Sharing out the kinetic energy in H₅⁴⁺ as a piece of the triangular lattice

Nuclei 1–5, each of charge 1, are fixed in the xy plane at (0,1), (0,3), (1,0), (1,2) and (1,4), with x in units of 0.75 and y in units of 0.75√3. An electron in ℝ³, at distances r₁, …, r₅ from them, has H = −½Δ − 1/r₁ − … − 1/r₅ in atomic units. How well do fragments of fewer than 5 nuclei bound its ground energy E from below?

Bounds are rounded outwards (lower ones down, upper ones up). Gaps, and the percentages of them closed, come from the printed bounds.

The point group C₂v makes the sites within {1,2} and {3,5} equivalent. The distances are
site | to 1 | to 2 | to 3 | to 4 | to 5
1 | 0 | 2.60 | 1.5 | 1.5 | 3.97
3 | 1.5 | 3.97 | 0 | 2.60 | 5.20
4 | 1.5 | 1.5 | 2.60 | 0 | 2.60

If H is an average of Hamiltonians with charges on fewer sites, E is at least the average of their ground energies, since H's ground state is a trial state for each of these fragments. If each fragment's weight is shared among its images under C₂v, it's enough to match the total charges 2 on {1,2}, 2 on {3,5} and 1 on {4}. Single atoms do best with charge 5 each and the weights 2/5, 2/5 and 1/5, which gives E ≥ −12.5. For more sites, a search with linear programs picks weights, and charges in steps of 0.5. Beyond pairs it skips some sets of sites, favouring the most spread out. Pairs are certified in spheroidal coordinates, larger fragments by Birman–Schwinger.

With nearest-neighbour pairs:
−½Δ − 2/r₁ − 3/r₃ (sites 1.5 apart) ≥ −5.871, weight 2/3
−½Δ − 2/r₁ − 3/r₄ (sites 1.5 apart) ≥ −5.871, weight 1/3
The charges add up: (2/3)(2) + (1/3)(2) = 2 on {1,2}; (2/3)(3) = 2 on {3,5}; (1/3)(3) = 1 on {4}. So E ≥ −(2/3)(5.871) − (1/3)(5.871) ≥ −5.871.

With all pairs:
−½Δ − 2.5/r₁ − 2.5/r₂ (sites 2.60 apart) ≥ −4.139, weight 1/5
−½Δ − 2.5/r₁ − 2.5/r₅ (sites 3.97 apart) ≥ −3.759, weight 2/5
−½Δ − 2.5/r₃ − 2.5/r₄ (sites 2.60 apart) ≥ −4.139, weight 2/5
The charges add up: (1/5)(5) + (2/5)(2.5) = 2 on {1,2}; (2/5)(2.5) + (2/5)(2.5) = 2 on {3,5}; (2/5)(2.5) = 1 on {4}. So E ≥ −(1/5)(4.139) − (2/5)(3.759) − (2/5)(4.139) ≥ −3.987.

With triples:
−½Δ − 1.5/r₁ − 2/r₂ − 1.5/r₃ (sites 2.60, 1.5, 3.97 apart) ≥ −3.056, weight 4/11
−½Δ − 2/r₁ − 2/r₂ − 1.5/r₄ (sites 2.60, 1.5, 1.5 apart) ≥ −4.157, weight 2/11
−½Δ − 1.5/r₃ − 1.5/r₄ − 1.5/r₅ (sites 2.60, 5.20, 2.60 apart) ≥ −2.321, weight 4/11
−½Δ − 2/r₃ − 2/r₄ − 2/r₅ ≥ −3.567, weight 1/11
The charges add up: (4/11)(3.5) + (2/11)(4) = 2 on {1,2}; (4/11)(1.5) + (4/11)(3) + (1/11)(4) = 2 on {3,5}; (2/11)(1.5) + (4/11)(1.5) + (1/11)(2) = 1 on {4}. So E ≥ −(4/11)(3.056) − (2/11)(4.157) − (4/11)(2.321) − (1/11)(3.567) ≥ −3.036.

With quadruples:
−½Δ − 1/r₁ − 1.5/r₂ − 1.5/r₃ − 1/r₄ (sites 2.60, 1.5, 1.5, 3.97, 1.5, 2.60 apart) ≥ −2.911, weight 16/27
−½Δ − 1.5/r₁ − 1.5/r₂ − 1.5/r₃ − 1.5/r₅ (sites 2.60, 1.5, 3.97, 3.97, 1.5, 5.20 apart) ≥ −3.234, weight 1/27
−½Δ − 1/r₁ − 1/r₃ − 1/r₄ − 1.5/r₅ (sites 1.5, 1.5, 3.97, 2.60, 5.20, 2.60 apart) ≥ −2.267, weight 8/27
−½Δ − 1.5/r₁ − 1.5/r₃ − 1.5/r₄ − 2/r₅ ≥ −3.815, weight 2/27
The charges add up: (16/27)(2.5) + (1/27)(3) + (8/27)(1) + (2/27)(1.5) = 2 on {1,2}; (16/27)(1.5) + (1/27)(3) + (8/27)(2.5) + (2/27)(3.5) = 2 on {3,5}; (16/27)(1) + (8/27)(1) + (2/27)(1.5) = 1 on {4}. So E ≥ −(16/27)(2.911) − (1/27)(3.234) − (8/27)(2.267) − (2/27)(3.815) ≥ −2.800.

All 5 nuclei together, with 13 Sturmian shells each, give −2.6674 ≤ E ≤ −2.6624 in 2.7 s. Gaps are measured from −2.6624.
fragments | site sets tried | lower | gap/(−E) | previous gap closed | added time
atoms | 3 | −12.5 | 370% | – | –
nearest-neighbour pairs | 2 | −5.871 | 121% | 67% | 0.2 s
all pairs | 6 | −3.987 | 50% | 59% | 0.1 s
triples | 5 | −3.036 | 14% | 72% | 12 s
quadruples | 3 | −2.800 | 5.2% | 63% | 20 s

By weight, the chosen pairs are 3.15 apart, against 2.69 over all 10 pairs. Searching again without one pair and its equivalents takes −3.987 to −4.275 for {3,4}, −4.108 for {1,2} and −4.033 for {1,5}. The pair bound lets each fragment choose its own state, with these uncertified moments:
state | ⟨−½Δ⟩ | ⟨1/r⟩ at 1,2 | ⟨1/r⟩ at 3,5 | ⟨1/r⟩ at 4
{1,2}, charges 2.5, 2.5 | 2.92 | 1.41 | – | –
{1,5}, charges 2.5, 2.5 | 3.10 | 1.37 | 1.37 | –
{3,4}, charges 2.5, 2.5 | 2.92 | – | 1.41 | 1.41
all 5 | 0.79 | 0.775 | 0.431 | 1.04
On average they pay 2.99 of kinetic energy for 6.98 of attraction, where the real state pays 0.79 for 3.5.

The nuclei repel by at least 4.517, so the −3.987 from all pairs, unlike the atoms' bound, puts this geometry above −0.5, the energy of hydrogen and 4 distant bare nuclei.